Anticommuting sets for six Pauli strings on three qubits

Each site has a spin ½ with Pauli matrices X, Y, Z, and a string is a product of these. Enclose the lowest eigenvalue E₀ of
  (a) H = −3Z₂ − 2Z₃ + 4X₁Z₂ − X₁Y₃ + 4X₂Y₃ − 4X₁X₂Z₃
  (b) H = Z₂ + Z₃ + X₁Z₂ + X₁Y₃ + X₂Y₃ + X₁X₂Z₃
  (c) H = −Z₂ + Z₃ + 2X₁Z₂ + 2X₁Y₃ + X₂Y₃ − 2X₁X₂Z₃

Bounds are rounded outwards (lower ones down, upper ones up). Percentages come from the rounded numbers as printed.

(a) Giving each term its own lowest eigenvalue, E₀ ≥ −18. These terms anticommute:
  Z₂ with X₂Y₃, X₁X₂Z₃
  Z₃ with X₁Y₃, X₂Y₃
  X₁Z₂ with X₂Y₃, X₁X₂Z₃
  X₁Y₃ with X₁X₂Z₃
  X₂Y₃ with X₁X₂Z₃
A sum Σ aP of mutually anticommuting strings squares to Σ a², so it is at least −√(Σ a²). Splitting the terms into such groups,
  4X₁Z₂ − 4X₁X₂Z₃ + 4X₂Y₃ ≥ −√(16 + 16 + 16) = −4√3
  −2Z₃ − X₁Y₃ ≥ −√(4 + 1) = −√5
  −3Z₂ ≥ −3
and E₀ ≥ −3 − 4√3 − √5 ≥ −12.1643.

Putting a = ⟨P⟩ gives Σ⟨P⟩² ≤ 1 on any such set. These inequalities can be added with weights, even where the sets overlap. The weighted sets
  3 × {Z₃, X₁Y₃}
  5 × {Z₂, X₂Y₃, X₁X₂Z₃}
  7 × {X₁Z₂, X₂Y₃, X₁X₂Z₃}
add up to 5⟨Z₂⟩² + 3⟨Z₃⟩² + 7⟨X₁Z₂⟩² + 3⟨X₁Y₃⟩² + 12⟨X₂Y₃⟩² + 12⟨X₁X₂Z₃⟩² ≤ 15. By Cauchy–Schwarz, with each squared coupling divided by its coefficient in that sum,
  ⟨H⟩² ≤ 15·(9/5 + 4/3 + 16/7 + 1/3 + 16/12 + 16/12) = 884/7,
so E₀ ≥ −11.2377.

For an upper bound, take the state (unnormalized, with Z = 1 on ↑):
  5|↑↑↑⟩ − i|↑↑↓⟩ − |↑↓↑⟩ − i|↑↓↓⟩ − 5|↓↑↑⟩ + i|↓↑↓⟩ + |↓↓↑⟩ + i|↓↓↓⟩ on sites 1, 2 and 3, with ⟨Z₂⟩ = ⟨Z₃⟩ = 6/7, ⟨X₁Z₂⟩ = −6/7, ⟨X₁Y₃⟩ = 2/7, ⟨X₂Y₃⟩ = −2/7, ⟨X₁X₂Z₃⟩ = 3/7
This gives ⟨H⟩ = −3·(6/7) − 2·(6/7) + 4·(−6/7) − 2/7 + 4·(−2/7) − 4·(3/7) = −76/7 ≤ −10.8571.

Hence −11.2377 ≤ E₀ ≤ −10.8571, a gap of 3.5% of the trial energy's depth below the spectrum's mean (at 0). Numerically (uncertified) E₀ ≈ −10.8771, so the lower bound has 95% of the slack. In the numerical ground state the sets have Σ⟨P⟩² ≈ 0.77, 1.00, 1.00. Equality in the bound would need, among other things, ⟨X₂Y₃⟩ ≈ −0.44, ⟨X₁Y₃⟩ ≈ 0.44 and ⟨X₁X₂Z₃⟩ ≈ 0.44, where that state has −0.34, 0.28 and 0.41.

(b) Term by term, E₀ ≥ −6. Grouping the terms,
  X₁Z₂ + X₁X₂Z₃ + X₂Y₃ ≥ −√(1 + 1 + 1) = −√3
  Z₃ + X₁Y₃ ≥ −√(1 + 1) = −√2
  Z₂ ≥ −1
and E₀ ≥ −1 − √2 − √3 ≥ −4.1463.

The weighted sets
  6 × {Z₃, X₁Y₃}
  5 × {Z₂, X₂Y₃, X₁X₂Z₃}
  5 × {X₁Z₂, X₂Y₃, X₁X₂Z₃}
add up to 5⟨Z₂⟩² + 6⟨Z₃⟩² + 5⟨X₁Z₂⟩² + 6⟨X₁Y₃⟩² + 10⟨X₂Y₃⟩² + 10⟨X₁X₂Z₃⟩² ≤ 16. By Cauchy–Schwarz,
  ⟨H⟩² ≤ 16·(1/5 + 1/6 + 1/5 + 1/6 + 1/10 + 1/10) = 224/15,
so E₀ ≥ −3.8644.

For an upper bound, take these blocks side by side:
  2i|↑↑⟩ + 5|↑↓⟩ + 2i|↓↑⟩ + 5|↓↓⟩ on sites 1 and 3, with ⟨X₁⟩ = 1, ⟨Y₃⟩ = ⟨X₁Y₃⟩ = −20/29, ⟨Z₃⟩ = ⟨X₁Z₃⟩ = −21/29
  |↑⟩ + 3|↓⟩ on site 2, with ⟨X₂⟩ = 3/5, ⟨Z₂⟩ = −4/5
A term's mean is the product of its parts' means in the blocks. This gives ⟨H⟩ = −4/5 − 21/29 − 4/5 − 20/29 + (3/5)·(−20/29) + (−21/29)·(3/5) = −112/29 ≤ −3.8620.

Hence −3.8644 ≤ E₀ ≤ −3.8620, a gap of 0.062% of the trial energy's depth below the spectrum's mean (at 0). Numerically E₀ ≈ −3.86370, so the upper bound has 71% of the slack.

(c) Term by term, E₀ ≥ −9. Grouping the terms,
  2X₁Z₂ − 2X₁X₂Z₃ + X₂Y₃ ≥ −√(4 + 4 + 1) = −3
  Z₃ + 2X₁Y₃ ≥ −√(1 + 4) = −√5
  −Z₂ ≥ −1
and E₀ ≥ −4 − √5 ≥ −6.2361.

The weighted sets
  5 × {Z₃, X₁Y₃}
  1 × {X₁Y₃, X₁X₂Z₃}
  3 × {Z₂, X₂Y₃, X₁X₂Z₃}
  6 × {X₁Z₂, X₂Y₃, X₁X₂Z₃}
add up to 3⟨Z₂⟩² + 5⟨Z₃⟩² + 6⟨X₁Z₂⟩² + 6⟨X₁Y₃⟩² + 9⟨X₂Y₃⟩² + 10⟨X₁X₂Z₃⟩² ≤ 15. By Cauchy–Schwarz,
  ⟨H⟩² ≤ 15·(1/3 + 1/5 + 4/6 + 4/6 + 1/9 + 4/10) = 107/3,
so E₀ ≥ −5.9722.

For an upper bound, take the state:
  3i|↑↑↑⟩ − 5|↑↑↓⟩ − i|↑↓↑⟩ − |↑↓↓⟩ − 3i|↓↑↑⟩ + 5|↓↑↓⟩ + i|↓↓↑⟩ + |↓↓↓⟩ on sites 1, 2 and 3, with ⟨Z₂⟩ = 8/9, ⟨Z₃⟩ = −4/9, ⟨X₁Z₂⟩ = −8/9, ⟨X₁Y₃⟩ = −7/9, ⟨X₂Y₃⟩ = −1/9, ⟨X₁X₂Z₃⟩ = 4/9
This gives ⟨H⟩ = −8/9 − 4/9 + 2·(−8/9) + 2·(−7/9) − 1/9 − 2·(4/9) = −17/3 ≤ −5.6666.

Hence −5.9722 ≤ E₀ ≤ −5.6666, a gap of 5.4% of the trial energy's depth below the spectrum's mean (at 0). Numerically E₀ ≈ −5.6935, so the lower bound has 91% of the slack. In the ground state the sets have Σ⟨P⟩² ≈ 0.85, 0.80, 1.00, 1.00. Equality in the bound would need, among other things, ⟨X₁X₂Z₃⟩ ≈ 0.50, ⟨X₂Y₃⟩ ≈ −0.28 and ⟨Z₃⟩ ≈ −0.50, where that state has 0.35, −0.18 and −0.41.